The scattering length of the tail 1/r⁶ + 4/r⁷ outside a hard core in the s wave, bounded by its Born series

In the continuum in three dimensions, H = −∇² + g v(r) (ħ = 1, mass ½), with v(r) = 1/r⁶ + 4/r⁷ outside a hard core at r = 1, where the wavefunction vanishes. At zero energy and ℓ = 0 the radial function R approaches 1 − a/r. How tightly do N Born terms confine a at g = −7.7 and g = 50, and what changes with ℓ = 1?

Bounds are rounded outwards (lower ones down, upper ones up), as is the limit on the eigenvalues x, but coefficients in formulas go to the nearest. Percentages, except shares of μ, come from the printed numbers.

Expand r R = Σ(−g)ⁿfₙ from the free solution f₀ = r − 1. Later orders are bounded and solve −fₙ₊₁″ = v fₙ with fₙ₊₁(1) = 0. Then a = 1 + m₀g − m₁g² + m₂g³ − …, with mₙ = fₙ₊₁(∞).

v f₀ = 1/r⁵ + 3/r⁶ − 4/r⁷
f₁ = 1/10 − 1/(12r³) − 3/(20r⁴) + 2/(15r⁵)
m₀ = 1/10 = 0.1
v f₁ = 1/(10r⁶) + 2/(5r⁷) − 1/(12r⁹) − 29/(60r¹⁰) − 7/(15r¹¹) + 8/(15r¹²)
f₂ = 4073/415800 − 1/(200r⁴) − 1/(75r⁵) + 1/(672r⁷) + 29/(4320r⁸) + 7/(1350r⁹) − 4/(825r¹⁰)
m₁ = 4073/415800 ≈ 0.009795575
v f₂ = 4073/(415800r⁶) + 4073/(103950r⁷) − 1/(200r¹⁰) − 1/(30r¹¹) − 4/(75r¹²) + 1/(672r¹³) + 383/(30240r¹⁴) + 173/(5400r¹⁵) + 118/(7425r¹⁶) − 16/(825r¹⁷)
f₃ = 8761/7722000 − 4073/(8316000r⁴) − 4073/(3118500r⁵) + 1/(14400r⁸) + 1/(2700r⁹) + 2/(4125r¹⁰) − 1/(88704r¹¹) − 383/(4717440r¹²) − 173/(982800r¹³) − 59/(779625r¹⁴) + 1/(12375r¹⁵)
m₂ = 8761/7722000 ≈ 0.001134551
m₃ ≈ 0.0001346333, m₄ ≈ 0.00001605045, m₅ ≈ 1.915301×10⁻⁶, m₆ ≈ 2.285998×10⁻⁷

These are moments of a positive measure μ on the eigenvalues x of the Birman–Schwinger kernel K = √v (−∇²)⁻¹ √v, and a − 1 = ∫ g dμ/(1 + gx). Here Tr K = 11/60 ≈ 0.18333 and Tr K² = 449/29700 ≈ 0.015118, which exceeds each x², so 0 < x < 1/8.1. For g > −8.1, Jensen's inequality for dμ shows that 1 + (g/10)/(1 + 4073g/41580) is below a for repulsion and above it for attraction. For x dμ it gives a ≤ 1 + g/10 − (4073g²/415800)/(1 + 61327g/529490). For (1 − 8.1x)dμ, whose mean is (m₁ − 8.1m₂)/(m₀ − 8.1m₁) ≈ 0.0293241, it gives a ≥ 1 + 0.0270905g/(1 + 0.0293241g) + 0.0729095g/(1 + 10g/81). With m₀m₂ − m₁² ≈ 0.000017502, m₀m₃ − m₁m₂ ≈ 2.3498×10⁻⁶ and m₁m₃ − m₂² ≈ 3.1606×10⁻⁸, the two-point Gauss rule sharpens the first formula to 1 + (g/10 + 0.00363026g²)/(1 + 0.134258g + 0.00180587g²). Decimals are shown rounded, while these formulas, the Born sums and the bounds use unrounded ones. The tables use such rules for N moments, fixing nodes at the ends of the range as needed (Radau, Lobatto), and gaps are relative to a − 1 as found by direct integration.

At g = −7.7 the sector has no bound state, since 7.7 < 8.1:
N | Born sum | lower | upper | gap
1 | 0.2300 | −14.60 | 0.23 | 192%
2 | −0.3508 | −11.54 | −2.13 | 122%
3 | −0.8687 | −10.64 | −5.13 | 71%
4 | −1.342 | −9.97 | −6.57 | 44%
5 | −1.776 | −8.09 | −6.7004 | 18%
6 | −2.176 | −6.86 | −6.70909 | 2.0%
7 | −2.543 | −6.7149 | −6.7093839 | 0.072%
Direct integration (uncertified) gives −6.7093938, so the four-term sum misses by 70% and the Gauss rule by 1.8%.

At g = 50 the series diverges, its radius being below m₀/m₁ ≈ 10.21:
N | Born sum | lower | upper | gap
1 | 6.000 | 1.69 | 6.00 | 364%
2 | −18.49 | 1.84 | 2.59 | 63%
3 | 123.3 | 2.05 | 2.40 | 30%
4 | −718.1 | 2.151 | 2.31 | 13%
5 | 4298 | 2.158 | 2.1923 | 2.9%
6 | −25630 | 2.1824 | 2.1905 | 0.68%
7 | 153000 | 2.18270 | 2.18378 | 0.091%
Direct integration (uncertified) gives 2.18360, so the upper bound has 79% of the slack at N = 4.

With ℓ = 1, R approaches r − a/r², r²R = Σ(−g)ⁿfₙ, f₀ = r³ − 1 and −fₙ₊₁″ + 2fₙ₊₁′/r = v fₙ with fₙ₊₁(1) = 0:
v f₀ = 1/r³ + 4/r⁴ − 1/r⁶ − 4/r⁷
f₁ = 18/35 − 1/(4r) − 2/(5r²) + 1/(28r⁴) + 1/(10r⁵)
m₀ = 18/35 ≈ 0.5142857
v f₁ = 18/(35r⁶) + 253/(140r⁷) − 7/(5r⁸) − 8/(5r⁹) + 1/(28r¹⁰) + 17/(70r¹¹) + 2/(5r¹²)
f₂ = 775459/37837800 − 9/(490r⁴) − 253/(5600r⁵) + 7/(270r⁶) + 4/(175r⁷) − 1/(2464r⁸) − 17/(7560r⁹) − 1/(325r¹⁰)
m₁ = 775459/37837800 ≈ 0.02049429
m₂ ≈ 0.001495961, m₃ ≈ 0.0001170296
Now Tr K = 19/140 ≈ 0.13571 and Tr K² = 13159/1891890 ≈ 0.0069555, so 0 < x < 1/11.9. For g > −11.9, 1 + 0.306749g/(1 + 0.00995680g) + 0.207537g/(1 + 10g/119) ≤ a ≤ 1 + 18g/35 − 0.0204943g²/(1 + 0.0729940g). At g = −7.7 that is −6.09 ≤ a ≤ −5.73, around the integrated −5.920, a gap of 5.2% instead of 71%. The Gauss rule 1 + (18g/35 + 0.0229763g²)/(1 + 0.0845262g + 0.000459557g²) gives a ≤ −5.901. Numerically, the largest x is 1/12.54 instead of 1/8.378, and its share of μ 45% instead of 79%.